Stark shift of 1-fluoro-2-methylpropene at 50 kV/cm

Treat 1-fluoro-2-methylpropene (SMILES CC(C)=CF) as a rigid rotor with principal axes a, b and c, ignoring nuclear spin. Its calculated dipole (B3LYP/def2-SVPD) is 1.69 D along the a axis and 0.34 D along the b axis. With no angular momentum about the field, a state is a function of the field's direction n = (x, y, z) in the frame (a, b, c). In GHz, with its rounded rotational constants, a coupling of 0.5034 per D·kV/cm and L = −i n×∇ on the unit sphere,

H = 8.38 L_x² + 3.69 L_y² + 2.64 L_z² − 42.5x − 8.6y.

Bound its lowest eigenvalue E, and how well 50 kV/cm orients the dipole. All claims are about this model, not about experiment.

Bounds, including derived ones and any figure marked "at least", are rounded outwards (lower ones down, upper ones up), and the field term's minimum is rounded down. Gaps and percentages come from the printed bounds.

The field term alone gives E ≥ −43.3614. To use the kinetic energy, take Barta's bound E ≥ min Hψ/ψ with ψ = exp(k·n). The linear part of this local energy is (6.33k_x − 42.5)x + (11.02k_y − 8.6)y, when k_z = 0, and the rest is −8.38(n×k)_x² − 3.69(n×k)_y² − 2.64(n×k)_z². Cancelling the linear part, with k ≈ (6.71, 0.78, 0), proves E ≥ −172, worse than before. The better choice k = (2.1, 0.34, 0) has

Hψ/ψ ≈ −29.207x − 4.853y − 0.305x² + 3.77xy − 11.642y² − 17.242z².

Add 17.25(x² + y² + z² − 1), which is zero, and complete the squares:

16.94(x + 0.1112y − 0.8618)² + 5.398(y − 0.1486)² + 0.008372z² − 29.955.

Done in exact fractions, this gives E ≥ −29.96.

From above, k = (2.56, 0.4, 0) has |⟨n⟩| = coth 2|k| − 1/(2|k|) = 0.8070920, with |k| = 2.591062, and energy (0.8070920/2.591062)(3.165·2.56² + 5.51·0.4² − 42.5·2.56 − 8.6·0.4). Hence E ≤ −28.226.

For a convergent ladder, keep the spherical harmonics up to J, and within the rest replace the field term by its minimum, about −43.3614. That lowers H and leaves only shell J + 1 coupled; higher shells lie above 2.64(J + 2)(J + 3) − 43.3614. At J = 0 the coupled levels solve E = −42.5²/[3(−37.03 − E)] − 8.6²/[3(−32.34 − E)], the rest of shell 1 lies at −31.29, and the bound is the least of all these.

J | lower | Ritz (upper) | gap/|E| | time
0 | −50 | 0 | 177% | 5 ms
1 | −41 | −21 | 71% | 6 ms
2 | −30.5 | −27.2 | 12% | 8 ms
3 | −28.39 | −28.19 | 0.71% | 7 ms
4 | −28.2917 | −28.2845 | 0.025% | 8 ms
5 | −28.28919 | −28.28902 | 0.00060% | 9 ms
6 | −28.289146 | −28.289143 | 1.1×10⁻⁵% | 10 ms

So the exponentials miss E by 5.9% from below and 0.22% from above, and the ladder passes them at J = 3 and J = 4. Second-order perturbation theory, −(42.5²/6.33 + 8.6²/11.02)/3 = −97.4, is too low by at least 69. Harmonic libration about the field, with quanta 15.13 and 18.33, gives half their sum less 43.3614, or −26.63, too high by at least 1.6. Taken alone, the dipole along a gives [−27.742, −27.741] and the dipole along b gives [−1.9919, −1.9918]; their sum is too low by at least 1.4.

E is concave in the field, and its slope against the relative field is −√(42.5² + 8.6²)⟨cos⟩, for the angle between dipole and field. At 49.5 and 50.5 kV/cm it is at least −27.93974 and −28.63899, against at most −28.28914 midway. So (−27.93974 + 28.28914)/0.01 ≤ √(42.5² + 8.6²)⟨cos⟩ ≤ (−28.28914 + 28.63899)/0.01, and for 1-fluoro-2-methylpropene ⟨cos⟩ lies in [0.8057, 0.8069]. The last Ritz state has ⟨n⟩ = (0.797, 0.127, 0), uncertified, for a dipole along (0.98, 0.198, 0). The next eigenvalue of this H, 6.33 above E without a field, lies in [−8.062939, −8.062884] by the last row's matrices, which is 20.2262 to 20.2263 above it.

Gaps and ratios use the printed bounds unless stated. Intermediate decimals and uncertified values are each rounded from full precision. The comparisons with E use the table's best bounds, which are tighter than the worked exponentials'.